What an optimal T2′ certificate looks like

Example 1: the molecule C₃H₇BO (SMILES CC(C)=BO), in the valence orbitals of 6-31G

The molecule C₃H₇BO (SMILES CC(C)=BO, with its heavy atoms numbered from the left). Its nuclei are fixed at these points, in Å:
C1 1.242 −0.007 −1.262
C2 0.406 −0.011 0
C3 1.242 −0.007 1.262
B −0.989 0.036 0
O −2.294 0.09 0
H6 1.887 0.873 −1.29
H7 1.883 −0.89 −1.293
H8 0.618 −0.003 −2.152
H9 1.883 −0.89 1.293
H10 1.887 0.873 1.29
H11 0.618 −0.003 2.152
H12 −2.816 −0.715 0
We keep 28 electrons in 27 delocalized RHF/6-31G valence orbitals, freeze 10 core electrons and leave out everything beyond the span of the intrinsic atomic orbitals (built on a minimal ANO-RCC basis). They are named by their main parts. Filled in Hartree–Fock: 1 = σ(B–O) + sp(O) + σ(O–H12), 2 = σ(C1–C2) + σ(C1–H6) + σ(C1–H7) + σ(C1–H8) + σ(C2–C3) + σ(C2–B) + σ(C3–H9) + σ(C3–H10) + σ(C3–H11), 3 = σ(C1–C2) + σ(C1–H6) + σ(C1–H7) + σ(C1–H8) − σ(C2–C3) − σ(C3–H9) − σ(C3–H10) − σ(C3–H11), 4 = σ(C2–B) + σ(B–O) − σ(O–H12), 5 = σ(C1–H6) + σ(C1–H7) − σ(C2–B) + σ(C3–H9) + σ(C3–H10) + σ(B–O) − σ(O–H12), 6 = sp(O), 7 = σ(C1–C2) − σ(C1–H8) + σ(C2–C3) − σ(C2–B) − σ(C3–H11) − sp(O), 8 = pz(O), 9 = σ(C1–H6) − σ(C1–H7) + π(C2–B) − σ(C3–H9) + σ(C3–H10) − sp(O), 10 = σ(C1–C2) − σ(C1–H6) − σ(C1–H7) + σ(C1–H8) − σ(C2–C3) + σ(C3–H9) + σ(C3–H10) − σ(C3–H11) + pz(O), 11 = σ(C1–H6) − σ(C1–H7) + σ(C3–H9) − σ(C3–H10), 12 = σ(C1–C2) − σ(C1–H6) − σ(C1–H7) + σ(C1–H8) + σ(C2–C3) − σ(C2–B) − σ(C3–H9) − σ(C3–H10) + σ(C3–H11), 13 = σ(C1–C2) − σ(C1–H8) − σ(C2–C3) + σ(C3–H11), 14 = π(C2–B). Empty: 15 = pz(B), 16 = π*(C2–B), 17 = σ*(C2–B) − π*(C2–B) − σ*(B–O) + σ*(O–H12), 18 = σ*(C1–H8) + σ*(C2–B) + σ*(C3–H11) − σ*(B–O) − σ*(O–H12), 19 = σ*(C1–C2) − σ*(C1–H6) − σ*(C1–H7) + σ*(C1–H8) − σ*(C2–C3) − σ*(C3–H9) − σ*(C3–H10) + σ*(C3–H11), 20 = σ*(C1–C2) + σ*(C1–H6) + σ*(C1–H7) + σ*(C1–H8) − σ*(C2–C3) − σ*(C2–B) + σ*(C3–H9) + σ*(C3–H10) + σ*(C3–H11) + σ*(B–O) + σ*(O–H12), 21 = σ*(C1–C2) + σ*(C1–H6) + σ*(C1–H7) − σ*(C1–H8) + σ*(C2–C3) − σ*(C3–H9) − σ*(C3–H10) + σ*(C3–H11) − pz(B), 22 = σ*(C1–H6) − σ*(C1–H7) + σ*(C3–H9) − σ*(C3–H10), 23 = σ*(C1–H6) + σ*(C1–H7) + σ*(C1–H8) − σ*(C3–H9) − σ*(C3–H10) − σ*(C3–H11), 24 = σ*(C1–H6) − σ*(C1–H7) − π*(C2–B) − σ*(C3–H9) + σ*(C3–H10), 25 = σ*(C1–C2) + σ*(C1–H7) − σ*(C1–H8) − σ*(C2–C3) + σ*(C3–H9) − σ*(C3–H11) − σ*(B–O) − σ*(O–H12), 26 = σ*(C1–C2) + σ*(C1–H8) + σ*(C2–C3) − σ*(C3–H11) − pz(B), 27 = σ*(C2–B) + σ*(B–O).

H is the Hamiltonian in these orbitals, defined by its integrals rounded to doubles, and E₀ is its lowest singlet energy, in this finite basis and not the continuum. Energies are in millihartree, measured from the Hartree–Fock energy, rounded to −217.12252 hartree. Hartree–Fock means the solution that our iterations reach, which need not be the lowest. Bounds are proved, rounding errors included, and other numbers are only computed. The bounds are rounded outwards, and the windows between them come from the printed numbers. A solve can stop short of its optimum, usually by under 0.1 millihartree, so two solves of the same program can differ slightly.

A lower bound L comes from a semidefinite program that writes H − L as a sum of squares, plus terms that vanish at this electron number and spin. The P, Q and G conditions supply the squares O†O in which O is a sum of terms a_p a_q (P), of terms a†_p a†_q (Q), or of terms a†_p a_q and a constant (G). The T2′ condition supplies (C + u)†(C + u) + (C + v)(C + v)†, whose three-body parts cancel. Here C is a sum of cubic terms a†_p a_q a_r, and u and v are sums of single annihilators. We use the doublet part of T2′, in which C has spin ½ and is a sum of terms E_pq a_r, where E_pq = a†_p↑ a_q↑ + a†_p↓ a_q↓. The dual program minimizes the energy over one- and two-electron density matrices that give the vanishing terms a zero mean and no allowed square a negative one. No real state need have these relaxed density matrices. A square's mean is a quadratic form in its coefficients, so each condition says that this form's matrix has no negative eigenvalue. To write it, we normal-order the terms with respect to Hartree–Fock, and count distinct products of spin-orbital operators as orthonormal.

An upper bound comes from a trial state, for which we try two or more choices of orbitals and starting point, suggested by a rough solve with T2′, and keep the most promising. Apart from the bound, we compute the state's second-order perturbation correction, from a random sample of its terms if there are too many to sum. After the rough solve, each solve starts near the trial state's density matrices or from an earlier solution, so a relaxed value that hardly affects the lower bound can stay too close to the trial state's.

A selected-CI trial state of about 1 million determinants in localized orbitals gives E₀ ≤ −292.1, and second-order perturbation theory would lower its energy by 1.9. P, Q and G give E₀ ≥ −401.5, so the window between the bounds is 109.4 wide. Adding T2′ gives E₀ ≥ −297.0, a window of 4.9.

Where the energy is. The pair energy of two occupied orbitals is the mean of the terms of H that move an electron from each into the empty orbitals.
pair (a selection) | in the trial state | relaxed, with P, Q and G | relaxed, with T2′ too
1,4 | −6.2 | −7.3 | −6.3
3,13 | −4.3 | −7.0 | −4.4
4,4 | −6.5 | −8.2 | −6.7
4,5 | −6.4 | −8.1 | −6.5
5,14 | −5.8 | −7.8 | −6.0
7,13 | −8.1 | −10.9 | −8.3
9,11 | −9.5 | −11.3 | −9.6
12,14 | −6.2 | −9.5 | −6.4
13,13 | −7.0 | −8.5 | −7.2
14,14 | −15.2 | −17.1 | −15.5

Where the slack is. The certificate isn't unique, since a conserved quantity such as N̂ times an annihilator can be moved between C and u and v. We move all of those out of C, which makes its coefficients traceless. A block's weight is the sum of its squared coefficients, its rank counts its orthogonal squares that weigh over 1 millihartree, and its slack is the mean of its squares in the trial state. The slacks add up to the window, apart from rounding. A spin multiplet of squares counts once in the rank, and in full in the weight. With T2′, the ranks can depend on how many squares our solver starts with, and need not be what the optimum requires. With P, Q and G alone:
block | rank | weight | slack
singlet P | 54 | 1900 | 4.84
triplet P | 19 | 4200 | 6.33
singlet Q | 67 | 4500 | 9.39
triplet Q | 26 | 4800 | 5.75
singlet G | 155 | 29000 | 65.28
triplet G | 88 | 9100 | 17.71
With T2′:
block | rank | weight | slack
singlet P | 16 | 970 | 0.09
triplet P | 0 | under 1 | 0.00
singlet Q | 18 | 2500 | 0.12
triplet Q | 3 | 290 | 0.01
singlet G | 18 | 2500 | 0.73
triplet G | 6 | 57 | 0.00
T2′ | 27 | 29000 | 3.82

Dressed annihilators. The Hartree–Fock state is annihilated by a_s if s is empty and by a†_s if s is filled. So call a_s the leading term of s, in u if s is empty and in v if it is filled. Let Z be the Gram matrix of the T2′ squares' coefficients, shared equally between the two spins, and let W be its block on the leading terms. Column s of Z W⁻¹ defines a square τ_s with the coefficient 1 on the leading term of s and 0 on the other leading terms. With no repulsion, W could be f − μ on the empty orbitals and μ − f on the filled ones, for the Fock matrix f and a Fermi level μ. The table compares them. It then gives, in thousandths, the trial state's mean of the leading term's square alone (n_s or 1 − n_s, for one spin), its mean of τ_s, and the mean of τ_s at the relaxed density matrices of P, Q and G, where a negative value is a violation. We start the solver with each W_ss near |f_ss − μ|. We stop it once the bound has settled, so a W_ss that hardly affects the bound can still be well off its optimal value.
orbital | f_ss | W_ss | leading term alone | τ_s | τ_s, relaxed
1 | −1420 | 1068 | 4.6 | 0.05 | −0.7
2 | −1037 | 732 | 7.3 | 0.12 | −4.4
3 | −924 | 649 | 8.2 | 0.12 | −4.6
4 | −811 | 531 | 11.3 | 0.17 | −5.4
5 | −777 | 502 | 11.0 | 0.20 | −5.7
6 | −622 | 345 | 6.7 | 0.18 | −2.9
7 | −605 | 348 | 11.3 | 0.19 | −6.3
8 | −585 | 313 | 11.3 | 0.29 | −5.1
9 | −572 | 332 | 12.0 | 0.15 | −5.0
10 | −543 | 298 | 12.4 | 0.22 | −7.1
11 | −521 | 291 | 12.6 | 0.15 | −4.6
12 | −485 | 243 | 14.7 | 0.33 | −8.9
13 | −468 | 228 | 15.2 | 0.31 | −9.0
14 | −277 | 63 | 31.8 | 0.68 | −5.8
15 | 209 | 87 | 15.3 | 0.68 | −10.2
16 | 291 | 189 | 32.1 | 0.53 | −12.8
17 | 391 | 250 | 13.9 | 0.28 | −5.0
18 | 573 | 412 | 12.2 | 0.16 | −3.7
19 | 595 | 445 | 12.4 | 0.19 | −5.6
20 | 614 | 475 | 11.5 | 0.13 | −6.7
21 | 652 | 492 | 11.7 | 0.16 | −4.5
22 | 665 | 523 | 11.4 | 0.12 | −4.4
23 | 679 | 545 | 10.3 | 0.09 | −5.1
24 | 695 | 545 | 11.9 | 0.15 | −5.2
25 | 737 | 555 | 11.4 | 0.16 | −6.0
26 | 781 | 594 | 10.3 | 0.15 | −5.7
27 | 1173 | 960 | 6.0 | 0.08 | −2.5

Double excitations. If the state has the amplitude t on the excitation i↑ j↓ → a↑ b↓, then to first order τ_a needs the term −t E_bj a_i and τ_i the term t E_jb a_a, in order to vanish on it. First-order perturbation theory with the diagonal of f gives t = −(ai|bj)/Δ, where Δ = f_aa + f_bb − f_ii − f_jj. The trial state's counterpart is ⟨a†_a↑ a†_b↓ a_j↓ a_i↑⟩.
i,j → a,b (a selection) | (ai|bj) | Δ | first-order t | trial state | coefficient in τ_a | in τ_i
1,1 → 17,17 | 70 | 3622 | −0.019 | −0.022 | 0.010 | −0.022
4,4 → 18,18 | 55 | 2768 | −0.020 | −0.026 | 0.024 | −0.025
8,8 → 15,15 | 62 | 1588 | −0.039 | −0.048 | 0.010 | −0.052
9,9 → 22,22 | 49 | 2474 | −0.020 | −0.028 | 0.023 | −0.023
9,9 → 24,24 | 48 | 2534 | −0.019 | −0.026 | 0.022 | −0.022
9,14 → 16,16 | 25 | 1431 | −0.017 | −0.024 | 0.021 | −0.023
11,9 → 22,24 | 53 | 2453 | −0.022 | −0.030 | 0.026 | −0.025
11,9 → 24,22 | 52 | 2453 | −0.021 | −0.029 | 0.024 | −0.024
11,11 → 22,22 | 63 | 2372 | −0.027 | −0.037 | 0.032 | −0.031
11,11 → 24,24 | 56 | 2432 | −0.023 | −0.031 | 0.027 | −0.025
12,12 → 19,19 | 34 | 2160 | −0.016 | −0.023 | 0.021 | −0.019
13,13 → 21,21 | 58 | 2240 | −0.026 | −0.035 | 0.034 | −0.029
13,13 → 26,26 | 49 | 2498 | −0.020 | −0.023 | 0.023 | −0.019
14,14 → 16,16 | 93 | 1136 | −0.082 | −0.125 | 0.127 | −0.130
14,14 → 17,16 | −18 | 1236 | 0.015 | 0.021 | −0.020 | 0.022

Other terms. These are the largest coefficients of E_pq a_r in some of the τ_s. Before each we give the integral (sr|pq), to which its product with a†_s contributes.

τ_15:
p,q,r | (sr|pq) | coefficient
8,8,15 | 361 | 0.23
1,1,15 | 384 | 0.22
6,6,15 | 338 | 0.15
17,17,15 | 363 | 0.13
8,1,17 | −33 | −0.13
10,8,15 | 50 | 0.12
4,4,15 | 356 | 0.12
8,10,15 | 50 | 0.12

τ_16:
p,q,r | (sr|pq) | coefficient
1,1,14 | −86 | −0.17
15,15,14 | −57 | −0.15
8,8,14 | −58 | −0.14
6,6,14 | −57 | −0.13
16,14,14 | 93 | 0.13
17,17,14 | −47 | −0.12
4,4,14 | −54 | −0.12
2,2,14 | 74 | 0.09

τ_19:
p,q,r | (sr|pq) | coefficient
7,13,13 | 35 | 0.05
22,24,13 | 38 | 0.05
9,11,13 | 34 | 0.05
20,23,13 | 36 | 0.05
24,22,13 | 38 | 0.05
2,3,13 | 35 | 0.05
23,20,13 | 36 | 0.04
11,9,13 | 34 | 0.04

How the squares rebuild H. The term a†_s↑ a†_p↓ a_q↓ a_r↑ has the coefficient (sr|pq) in H. The T2′ squares supply it through products of a cubic term with a single operator from u or v, which can carry any of the four indices, and through products of two cubic terms. Up to rounding, the parts in each row add up to the integral.
integral (a selection) | value | single s | single r | single p | single q | two cubic terms | P | Q and G
(1,17|1,17) | 70 | 24 | 2 | 24 | 2 | −1 | 1 | 16
(2,3|22,24) | 120 | 16 | 10 | 15 | 18 | 52 | 0 | 8
(4,5|4,5) | 135 | 14 | 16 | 14 | 16 | 57 | 0 | 17
(4,5|14,16) | −54 | −5 | −1 | −8 | −17 | −16 | 0 | −8
(9,11|9,11) | 144 | 12 | 11 | 12 | 11 | 60 | 0 | 39
(9,11|22,24) | 147 | 16 | 15 | 23 | 26 | 59 | 0 | 7
(11,22|11,22) | 63 | 9 | 17 | 9 | 17 | −8 | 4 | 14
(20,23|22,24) | 110 | 8 | 8 | 13 | 15 | 53 | 7 | 6
(22,24|22,24) | 164 | 17 | 13 | 17 | 13 | 61 | 34 | 9

Example 2: glycolic acid with its O1–H6 bond stretched to 1.50 Å, in the valence orbitals of 6-31G

The definitions and methods carry over from above, with every symbol now referring to this example.

Glycolic acid (C₂H₄O₃, SMILES OCC(=O)O, with its heavy atoms numbered from the left), with its O1–H6 bond stretched from 0.97 to 1.50 Å. Its nuclei are fixed at these points, in Å:
O1 0.044 1.884 0
C2 −0.761 0.743 0
C3 0.08 −0.512 0
O4 1.284 −0.488 0
O5 −0.641 −1.629 0
H6 1.472 1.425 0
H7 −1.407 0.734 0.888
H8 −1.407 0.734 −0.888
H9 −0.065 −2.411 0
We keep 30 electrons in 24 localized RHF/6-31G valence orbitals, freeze 10 core electrons and leave out everything beyond the span of the intrinsic atomic orbitals (built on a minimal ANO-RCC basis). Filled in Hartree–Fock: 1 = sp(O1), 2 = pz(O1), 3 = σ(O1–C2), 4 = σ(O1–H6), 5 = σ(C2–C3), 6 = σ(C2–H7), 7 = σ(C2–H8), 8 = σ(C3–O4), 9 = πz(C3–O4), 10 = σ(C3–O5), 11 = sp(O4), 12 = p(O4), 13 = sp(O5), 14 = pz(O5), 15 = σ(O5–H9). Empty: 16 = σ*(O1–C2), 17 = σ*(O1–H6), 18 = σ*(C2–C3), 19 = σ*(C2–H7), 20 = σ*(C2–H8), 21 = σ*(C3–O4), 22 = πz*(C3–O4), 23 = σ*(C3–O5), 24 = σ*(O5–H9).

Energies are in millihartree, measured from the Hartree–Fock energy, rounded to −302.40630 hartree.

A selected-CI trial state of about 500,000 determinants in localized orbitals gives E₀ ≤ −288.6, and second-order perturbation theory would lower its energy by 2.4. P, Q and G give E₀ ≥ −380.3, so the window between the bounds is 91.7 wide. Adding T2′ gives E₀ ≥ −294.5, a window of 5.9.

Where the energy is.
pair (a selection) | in the trial state | relaxed, with P, Q and G | relaxed, with T2′ too
3,4: σ(O1–C2), σ(O1–H6) | −10.1 | −13.5 | −10.4
4,4: σ(O1–H6), σ(O1–H6) | −32.4 | −32.4 | −32.4
5,5: σ(C2–C3), σ(C2–C3) | −13.2 | −19.7 | −13.4
7,7: σ(C2–H8), σ(C2–H8) | −14.9 | −19.6 | −15.1
8,8: σ(C3–O4), σ(C3–O4) | −9.8 | −12.8 | −10.0
8,9: σ(C3–O4), πz(C3–O4) | −18.6 | −19.8 | −18.7
9,9: πz(C3–O4), πz(C3–O4) | −16.9 | −18.5 | −17.0
9,12: πz(C3–O4), p(O4) | −8.5 | −12.5 | −8.9
10,10: σ(C3–O5), σ(C3–O5) | −12.9 | −16.5 | −13.1
15,15: σ(O5–H9), σ(O5–H9) | −15.5 | −17.1 | −15.6

Where the slack is. With P, Q and G alone:
block | rank | weight | slack
singlet P | 25 | 1200 | 3.43
triplet P | 6 | 1000 | 2.19
singlet Q | 103 | 8900 | 8.97
triplet Q | 64 | 11000 | 8.42
singlet G | 136 | 24000 | 53.16
triplet G | 74 | 8600 | 15.50
With T2′:
block | rank | weight | slack
singlet P | 7 | 360 | 0.05
triplet P | 0 | under 1 | 0.00
singlet Q | 29 | 5000 | 0.16
triplet Q | 11 | 1200 | 0.03
singlet G | 10 | 2000 | 0.82
triplet G | 10 | 230 | 0.01
T2′ | 24 | 25000 | 4.78

Dressed annihilators.
orbital | f_ss | W_ss | leading term alone | τ_s | τ_s, relaxed
1 sp(O1) | −857 | 471 | 4.2 | 0.26 | −1.3
2 pz(O1) | −482 | 81 | 1.7 | 0.29 | 0.2
3 σ(O1–C2) | −925 | 545 | 14.6 | 0.29 | −5.8
4 σ(O1–H6) | −617 | 268 | 45.8 | 0.54 | −6.5
5 σ(C2–C3) | −835 | 447 | 12.9 | 0.40 | −11.2
6 σ(C2–H7) | −704 | 377 | 12.0 | 0.25 | −6.8
7 σ(C2–H8) | −704 | 377 | 12.0 | 0.25 | −6.8
8 σ(C3–O4) | −1287 | 856 | 9.0 | 0.18 | −2.1
9 πz(C3–O4) | −574 | 225 | 27.2 | 0.51 | −4.7
10 σ(C3–O5) | −1121 | 704 | 10.6 | 0.23 | −4.5
11 sp(O4) | −876 | 493 | 2.4 | 0.16 | −1.1
12 p(O4) | −557 | 187 | 7.5 | 0.52 | −4.3
13 sp(O5) | −791 | 407 | 2.5 | 0.15 | −0.7
14 pz(O5) | −605 | 227 | 7.0 | 0.38 | −3.2
15 σ(O5–H9) | −1048 | 652 | 10.4 | 0.13 | −2.2
16 σ*(O1–C2) | 559 | 428 | 15.8 | 0.33 | −7.7
17 σ*(O1–H6) | 184 | 150 | 52.4 | 1.14 | −4.1
18 σ*(C2–C3) | 584 | 481 | 14.1 | 0.40 | −12.0
19 σ*(C2–H7) | 594 | 525 | 11.9 | 0.22 | −5.5
20 σ*(C2–H8) | 594 | 525 | 11.9 | 0.22 | −5.5
21 σ*(C3–O4) | 809 | 674 | 11.8 | 0.24 | −6.5
22 πz*(C3–O4) | 209 | 151 | 35.3 | 0.82 | −8.1
23 σ*(C3–O5) | 600 | 495 | 15.1 | 0.35 | −10.1
24 σ*(O5–H9) | 479 | 398 | 11.8 | 0.20 | −2.4

Off the diagonal:
orbitals (a selection) | f_st | W_st
8,11 (occupied) | −304 | 285
1,3 (occupied) | −286 | 257
10,15 (occupied) | −246 | 209
13,15 (occupied) | −215 | 202
20,22 (empty) | 71 | 60
23,24 (empty) | 69 | 51
16,23 (empty) | −68 | −59
21,23 (empty) | −63 | −57

Double excitations.
i,j → a,b (a selection) | (ai|bj) | Δ | first-order t | trial state | coefficient in τ_a | in τ_i
1,1 → 16,16: sp(O1), sp(O1) → σ*(O1–C2), σ*(O1–C2) | 44 | 2832 | −0.016 | −0.020 | 0.020 | −0.023
1,1 → 17,17: sp(O1), sp(O1) → σ*(O1–H6), σ*(O1–H6) | 39 | 2082 | −0.019 | −0.019 | 0.013 | −0.015
1,3 → 16,16: sp(O1), σ(O1–C2) → σ*(O1–C2), σ*(O1–C2) | −12 | 2900 | 0.004 | 0.019 | −0.021 | 0.027
1,4 → 17,17: sp(O1), σ(O1–H6) → σ*(O1–H6), σ*(O1–H6) | −1 | 1842 | 0.001 | 0.030 | −0.012 | 0.048
3,3 → 16,16: σ(O1–C2), σ(O1–C2) → σ*(O1–C2), σ*(O1–C2) | 184 | 2968 | −0.062 | −0.086 | 0.074 | −0.090
3,4 → 16,17: σ(O1–C2), σ(O1–H6) → σ*(O1–C2), σ*(O1–H6) | 70 | 2285 | −0.031 | −0.032 | 0.029 | −0.038
3,4 → 17,17: σ(O1–C2), σ(O1–H6) → σ*(O1–H6), σ*(O1–H6) | −24 | 1910 | 0.013 | 0.031 | −0.027 | 0.026
4,4 → 17,17: σ(O1–H6), σ(O1–H6) → σ*(O1–H6), σ*(O1–H6) | 172 | 1602 | −0.107 | −0.183 | 0.148 | −0.205
5,5 → 18,18: σ(C2–C3), σ(C2–C3) → σ*(C2–C3), σ*(C2–C3) | 152 | 2838 | −0.054 | −0.074 | 0.067 | −0.074
6,7 → 19,20: σ(C2–H7), σ(C2–H8) → σ*(C2–H7), σ*(C2–H8) | 43 | 2596 | −0.017 | −0.018 | 0.016 | −0.015
7,7 → 20,20: σ(C2–H8), σ(C2–H8) → σ*(C2–H8), σ*(C2–H8) | 157 | 2596 | −0.060 | −0.090 | 0.077 | −0.073
8,8 → 21,21: σ(C3–O4), σ(C3–O4) → σ*(C3–O4), σ*(C3–O4) | 178 | 4192 | −0.042 | −0.052 | 0.039 | −0.062
8,9 → 21,22: σ(C3–O4), πz(C3–O4) → σ*(C3–O4), πz*(C3–O4) | 120 | 2879 | −0.042 | −0.048 | 0.034 | −0.060
9,9 → 22,22: πz(C3–O4), πz(C3–O4) → πz*(C3–O4), πz*(C3–O4) | 138 | 1566 | −0.088 | −0.116 | 0.088 | −0.135
9,12 → 22,23: πz(C3–O4), p(O4) → πz*(C3–O4), σ*(C3–O5) | −48 | 1940 | 0.025 | 0.025 | −0.023 | 0.030
10,10 → 23,23: σ(C3–O5), σ(C3–O5) → σ*(C3–O5), σ*(C3–O5) | 179 | 3442 | −0.052 | −0.068 | 0.048 | −0.077
10,15 → 23,24: σ(C3–O5), σ(O5–H9) → σ*(C3–O5), σ*(O5–H9) | −68 | 3248 | 0.021 | 0.023 | −0.016 | 0.026
14,10 → 22,23: pz(O5), σ(C3–O5) → πz*(C3–O4), σ*(C3–O5) | 75 | 2535 | −0.030 | −0.036 | 0.036 | −0.041
14,14 → 22,22: pz(O5), pz(O5) → πz*(C3–O4), πz*(C3–O4) | 54 | 1628 | −0.033 | −0.034 | 0.031 | −0.043
14,15 → 22,24: pz(O5), σ(O5–H9) → πz*(C3–O4), σ*(O5–H9) | −43 | 2341 | 0.018 | 0.020 | −0.020 | 0.025
15,15 → 24,24: σ(O5–H9), σ(O5–H9) → σ*(O5–H9), σ*(O5–H9) | 179 | 3054 | −0.059 | −0.085 | 0.066 | −0.084

Other terms.

τ_4, led by σ(O1–H6):
p,q,r | (sr|pq) | coefficient
2,2,17: pz(O1), pz(O1), σ*(O1–H6) | 183 | −0.23
1,1,17: sp(O1), sp(O1), σ*(O1–H6) | 193 | −0.22
4,17,17: σ(O1–H6), σ*(O1–H6), σ*(O1–H6) | 172 | −0.20
4,4,4: σ(O1–H6), σ(O1–H6), σ(O1–H6) | 642 | −0.20
3,3,17: σ(O1–C2), σ(O1–C2), σ*(O1–H6) | 153 | −0.19
17,17,17: σ*(O1–H6), σ*(O1–H6), σ*(O1–H6) | −27 | 0.18
16,16,17: σ*(O1–C2), σ*(O1–C2), σ*(O1–H6) | 137 | −0.18
12,12,17: p(O4), p(O4), σ*(O1–H6) | −34 | 0.11

τ_17, led by σ*(O1–H6):
p,q,r | (sr|pq) | coefficient
4,4,17: σ(O1–H6), σ(O1–H6), σ*(O1–H6) | 550 | 0.36
17,17,17: σ*(O1–H6), σ*(O1–H6), σ*(O1–H6) | 590 | 0.31
2,2,17: pz(O1), pz(O1), σ*(O1–H6) | 455 | 0.26
1,1,17: sp(O1), sp(O1), σ*(O1–H6) | 454 | 0.24
4,17,4: σ(O1–H6), σ*(O1–H6), σ(O1–H6) | 172 | 0.24
2,2,4: pz(O1), pz(O1), σ(O1–H6) | 183 | 0.24
1,1,4: sp(O1), sp(O1), σ(O1–H6) | 193 | 0.20
3,3,4: σ(O1–C2), σ(O1–C2), σ(O1–H6) | 153 | 0.20

τ_22, led by πz*(C3–O4):
p,q,r | (sr|pq) | coefficient
9,9,22: πz(C3–O4), πz(C3–O4), πz*(C3–O4) | 496 | 0.19
11,11,9: sp(O4), sp(O4), πz(C3–O4) | −193 | −0.18
15,15,14: σ(O5–H9), σ(O5–H9), pz(O5) | −105 | −0.18
8,8,22: σ(C3–O4), σ(C3–O4), πz*(C3–O4) | 560 | 0.18
12,12,9: p(O4), p(O4), πz(C3–O4) | −145 | −0.17
14,14,14: pz(O5), pz(O5), pz(O5) | −116 | −0.16
9,9,9: πz(C3–O4), πz(C3–O4), πz(C3–O4) | −111 | −0.16
13,13,14: sp(O5), sp(O5), pz(O5) | −123 | −0.15

τ_23, led by σ*(C3–O5):
p,q,r | (sr|pq) | coefficient
10,10,23: σ(C3–O5), σ(C3–O5), σ*(C3–O5) | 719 | 0.16
14,14,23: pz(O5), pz(O5), σ*(C3–O5) | 559 | 0.10
13,13,23: sp(O5), sp(O5), σ*(C3–O5) | 535 | 0.10
15,15,10: σ(O5–H9), σ(O5–H9), σ(C3–O5) | −141 | −0.08
14,14,10: pz(O5), pz(O5), σ(C3–O5) | −148 | −0.08
12,12,12: p(O4), p(O4), p(O4) | 81 | 0.07
13,13,10: sp(O5), sp(O5), σ(C3–O5) | −165 | −0.07
15,15,23: σ(O5–H9), σ(O5–H9), σ*(C3–O5) | 502 | 0.06

How the squares rebuild H.
integral (a selection) | value | single s | single r | single p | single q | two cubic terms | P | Q and G
(1,2|1,2) | 115 | −1 | 1 | −1 | 1 | −1 | 0 | 116
(1,4|1,17) | 44 | 12 | −2 | 10 | 6 | 0 | 0 | 19
(3,16|3,16) | 184 | 42 | 32 | 42 | 32 | −7 | 2 | 41
(5,22|18,22) | −27 | −15 | −5 | −1 | −4 | −2 | 0 | 0
(8,9|21,22) | 46 | 4 | 3 | 22 | 11 | 5 | 0 | 1
(9,11|22,11) | −54 | 1 | −14 | −8 | −11 | 1 | 0 | −23
(10,14|22,23) | 28 | 2 | 1 | 9 | 15 | 1 | 0 | 0
(11,12|11,12) | 104 | 3 | 2 | 3 | 2 | −1 | 0 | 96
(15,24|15,24) | 179 | 50 | 27 | 50 | 27 | −6 | 4 | 27
(21,22|21,22) | 42 | 16 | 2 | 16 | 2 | 3 | 3 | 1
(22,23|22,23) | 33 | 0 | 13 | 0 | 13 | 2 | 4 | 1